Ground state of 25 particles with the Yukawa repulsion exp(−r)/r on a ring torus

25 identical classical particles lie on the torus (ρ − 1.25)² + z² = 1 (ρ is the distance from the z axis). Each of the 300 pairs adds v = exp(−r)/r, with r the straight-line distance. Enclose the lowest energy E₀ over all configurations.

Bounds are rounded outwards (lower ones down, upper ones up). Gaps come from the printed bounds.

The tangent in r² at r = 3.25 gives v ≥ 0.037282 − 0.0024003r² (rounded outwards). All points lie in a ball of squared radius 5.0625, so Σ_pairs r² ≤ 3164.0625, and E₀ ≥ 3.5. A regular 25-gon at ρ = 2.25 has the distances 0.564, 1.119, 1.657, 2.168, 2.645, 3.08, 3.467, 3.799, 4.072, 4.28, 4.42, 4.491. Unrounded, they give v = 1.01, 0.292, 0.115, 0.0528, 0.0268, 0.0149, 0.00900, 0.00589, 0.00419, 0.00324, 0.00272, 0.00250, so E₀ ≤ 38.5.

The best of 600 numerical descents (point group D5h), with its particles grouped by place on the meridian, and with distances and energies from the unrounded positions:
particles | ρ | z | azimuths φ (°) | nearest r | Σv within
5 | 1.34 | 0.996 | 0 72 144 216 288 | 1.32 | 0.8107
5 | 2.06 | 0.586 | 36 108 180 252 324 | 1.172 | 0.2085
5 | 2.25 | 0 | 0 72 144 216 288 | 1.349 | 0.1504
5 | 2.06 | −0.586 | 36 108 180 252 324 | 1.172 | 0.2085
5 | 1.34 | −0.996 | 0 72 144 216 288 | 1.32 | 0.8107
Pairs between rows add 2.2850 (1 with 2), 1.3944 (1 with 3), 0.8163 (1 with 4), 0.7750 (1 with 5), 1.6710 (2 with 3), 1.6155 (2 with 4), 0.8163 (2 with 5), 1.6710 (3 with 4), 1.3944 (3 with 5), 2.2850 (4 with 5). The total, verified and rounded up, gives E₀ ≤ 16.913.

Let K(x, x′) = Σ_m K_m(s, s′) cos m(φ − φ′), s being the place on the meridian. If each K_m is a positive semidefinite form in a few functions of s, then Σ_ij K, with i = j included, is a sum of squares. Subtracting it and sharing the one-body terms among the pairs gives E₀ ≥ 300 min [v − 2K(x, x′) + W(x) + W(x′)] with W = −K(x, x)/24. With functions adapted to the trial configuration above, a semidefinite program picks K at sampled positions, and the minimum is then bounded rigorously on small cells that cover all positions. Its dual, the relaxed optimum, is a pair distribution that no configuration need have. The table gives its (uncertified) particle count and mean z in zones cut midway between the rows above. Gaps are relative to 25a|v′(a)| = 11.7, with a = 1.32 the median nearest distance.
functions for m = 0, 1, … | relaxed optimum | lower bound | gap | seconds
4 2 2 1 | 4.46 at 0.99, 0.97 at 0.45, 13.45 at 0.04, 1.06 at −0.76, 5.06 at −0.96 | 11.41 | 47% | 5.5
6 4 3 2 1 1 | 1.05 at 0.96, 11.43 at 0.73, 0.09 at 0.01, 11.52 at −0.73, 0.91 at −0.96 | 14.85 | 18% | 8.0
8 7 5 4 3 3 2 1 | 5.86 at 0.96, 2.36 at 0.59, 8.82 at −0.01, 2.36 at −0.67, 5.6 at −0.96 | 16.619 | 2.5% | 7.8
12 9 9 7 6 5 4 4 3 2 1 1 | 4.35 at 0.98, 5.86 at 0.58, 4.42 at 0.01, 6 at −0.57, 4.37 at −0.98 | 16.821 | 0.79% | 15
13 12 11 10 8 8 7 6 5 4 3 3 2 1 1 | 4.42 at 0.98, 5.63 at 0.58, 4.86 at ≈0, 5.67 at −0.58, 4.42 at −0.98 | 16.833 | 0.68% | 28

A harmonic costs nothing on a thin ring where its own sum vanishes. On the trial's first row of 5, the unrounded angles give Σ_ij cos m(φ − φ′) = 0, 0, 0, 0, 25, 0, 0, 0, 0, 25, 0, 0, 0, 0 for m = 1 to 14. Of the best kernel's gap of 0.080 (with shares from unrounded values), 29% is the trial's Σ_ij K, led by m = 0 (20%) and m = 5 (8%). Passing from sampled positions to whole cells loses 29%, and the rest is pairs above the minimum.

In all, 16.833 ≤ E₀ ≤ 16.913, a gap of 0.68% against the tangent's 115%.